Local energies for the quantum dimer model on a graph of twelve sites and 22 bonds

The bonds ⟨ij⟩ are 1–2, 1–3, 2–3, 2–4, 3–4, 3–5, 3–6, 4–6, 4–7, 5–6, 5–8, 6–7, 6–8, 6–9, 7–9, 8–9, 8–10, 8–11, 9–11, 10–11, 10–12, 11–12. The states are the coverings of all sites by disjoint bonds. Each way of re-pairing two dimers has amplitude −t, and adds v to the energy of the covering that allows it. Enclose the lowest eigenvalue E₀ for
  (a) t = 1; v = −4
  (b) t = 1; v = 0

Bounds are rounded outwards (lower ones down, upper ones up). Percentages come from the rounded numbers as printed.

(a) No off-diagonal element is positive, so by Perron–Frobenius some ground state is nonnegative and has every symmetry. The amplitudes are ψ₁ on [1–2 3–4 5–6 7–9 8–10 11–12], ψ₂ on [1–2 3–4 5–6 7–9 8–11 10–12], ψ₃ on [1–2 3–4 5–8 6–7 9–11 10–12], ψ₄ on [1–2 3–5 4–6 7–9 8–10 11–12], ψ₅ on [1–2 3–5 4–6 7–9 8–11 10–12], ψ₆ on [1–2 3–5 4–7 6–8 9–11 10–12], ψ₇ on [1–2 3–5 4–7 6–9 8–10 11–12], ψ₈ on [1–2 3–5 4–7 6–9 8–11 10–12], ψ₉ on [1–2 3–6 4–7 5–8 9–11 10–12], ψ₁₀ on [1–3 2–4 5–6 7–9 8–10 11–12], ψ₁₁ on [1–3 2–4 5–6 7–9 8–11 10–12], ψ₁₂ on [1–3 2–4 5–8 6–7 9–11 10–12]. On the amplitudes, H acts as
  (Hψ)₁ = −12ψ₁ − ψ₂ − ψ₄ − ψ₁₀
  (Hψ)₂ = −ψ₁ − 12ψ₂ − ψ₅ − ψ₁₁
  (Hψ)₃ = −8ψ₃ − ψ₉ − ψ₁₂
  (Hψ)₄ = −ψ₁ − 12ψ₄ − ψ₅ − ψ₇
  (Hψ)₅ = −ψ₂ − ψ₄ − 12ψ₅ − ψ₈
  (Hψ)₆ = −8ψ₆ − ψ₈ − ψ₉
  (Hψ)₇ = −ψ₄ − 8ψ₇ − ψ₈
  (Hψ)₈ = −ψ₅ − ψ₆ − ψ₇ − 12ψ₈
  (Hψ)₉ = −ψ₃ − ψ₆ − 8ψ₉
  (Hψ)₁₀ = −ψ₁ − 8ψ₁₀ − ψ₁₁
  (Hψ)₁₁ = −ψ₂ − ψ₁₀ − 8ψ₁₁
  (Hψ)₁₂ = −ψ₃ − 4ψ₁₂
The row sums are −15, −15, −10, −15, −15, −10, −10, −15, −10, −10, −10, −5, so E₀ ≥ −15 (Gershgorin).

For any positive ψ, the lowest level is a weighted average of the entry-by-entry ratios Hψ/ψ, as the overlap of ψ with that nonnegative ground state shows. So the least ratio is a lower bound (Barta), while ⟨H⟩ is an upper bound. ψ = (5, 5, 1, 6, 6, 1, 2, 4, 1, 1, 1, 1) gives Hψ = (−72, −72, −10, −85, −87, −13, −26, −57, −10, −14, −14, −5), with ratios of about −14.4, −14.4, −10, −14.17, −14.5, −13, −13, −14.25, −10, −14, −14, −5. The least gives E₀ ≥ −29/2 = −14.5, and ⟨H⟩ = (−360 − 360 − 10 − 510 − 522 − 13 − 52 − 228 − 10 − 14 − 14 − 5)/(25 + 25 + 1 + 36 + 36 + 1 + 4 + 16 + 1 + 1 + 1 + 1) = −1049/74 ≤ −14.1756.

ψ = (14, 15, 1, 15, 17, 2, 4, 10, 1, 3, 3, 1) gives Hψ = (−201, −214, −10, −215, −244, −27, −57, −143, −11, −41, −42, −5), with ratios of about −14.36, −14.27, −10, −14.33, −14.35, −13.5, −14.25, −14.3, −11, −13.67, −14, −5. The least gives E₀ ≥ −201/14 ≥ −14.3572, and ⟨H⟩ = (−2814 − 3210 − 10 − 3225 − 4148 − 54 − 228 − 1430 − 11 − 123 − 126 − 5)/(196 + 225 + 1 + 225 + 289 + 4 + 16 + 100 + 1 + 9 + 9 + 1) = −3846/269 ≤ −14.2973.

Hence −14.3572 ≤ E₀ ≤ −14.2973, a gap of 2.6% of the trial energy's depth below the best unsymmetrized configuration (at −12). Numerically (uncertified) E₀ ≈ −14.3140, so the lower bound has 72% of the slack.

(b) Now
  (Hψ)₁ = −ψ₂ − ψ₄ − ψ₁₀
  (Hψ)₂ = −ψ₁ − ψ₅ − ψ₁₁
  (Hψ)₃ = −ψ₉ − ψ₁₂
  (Hψ)₄ = −ψ₁ − ψ₅ − ψ₇
  (Hψ)₅ = −ψ₂ − ψ₄ − ψ₈
  (Hψ)₆ = −ψ₈ − ψ₉
  (Hψ)₇ = −ψ₄ − ψ₈
  (Hψ)₈ = −ψ₅ − ψ₆ − ψ₇
  (Hψ)₉ = −ψ₃ − ψ₆
  (Hψ)₁₀ = −ψ₁ − ψ₁₁
  (Hψ)₁₁ = −ψ₂ − ψ₁₀
  (Hψ)₁₂ = −ψ₃
The row sums are −3, −3, −2, −3, −3, −2, −2, −3, −2, −2, −2, −1, so E₀ ≥ −3.

ψ = (5, 5, 2, 6, 6, 3, 4, 5, 2, 3, 3, 1) gives Hψ = (−14, −14, −3, −15, −16, −7, −11, −13, −5, −8, −8, −2), with ratios of about −2.8, −2.8, −1.5, −2.5, −2.67, −2.33, −2.75, −2.6, −2.5, −2.67, −2.67, −2. The least gives E₀ ≥ −14/5 = −2.8, and ⟨H⟩ = (−70 − 70 − 6 − 90 − 96 − 21 − 44 − 65 − 10 − 24 − 24 − 2)/(25 + 25 + 4 + 36 + 36 + 9 + 16 + 25 + 4 + 9 + 9 + 1) = −522/199 ≤ −2.6231.

ψ = (16, 16, 2, 17, 17, 6, 12, 13, 3, 10, 10, 1) gives Hψ = (−43, −43, −4, −45, −46, −16, −30, −35, −8, −26, −26, −2), with ratios of about −2.69, −2.69, −2, −2.65, −2.71, −2.67, −2.5, −2.69, −2.67, −2.6, −2.6, −2. The least gives E₀ ≥ −46/17 ≥ −2.7059, and ⟨H⟩ = (−688 − 688 − 8 − 765 − 782 − 96 − 360 − 455 − 24 − 260 − 260 − 2)/(256 + 256 + 4 + 289 + 289 + 36 + 144 + 169 + 9 + 100 + 100 + 1) = −4388/1653 ≤ −2.6545.

Hence −2.7059 ≤ E₀ ≤ −2.6545, a gap of 1.9% of the trial energy's depth below the best unsymmetrized configuration (at 0). Numerically E₀ ≈ −2.6568, so the lower bound has 96% of the slack.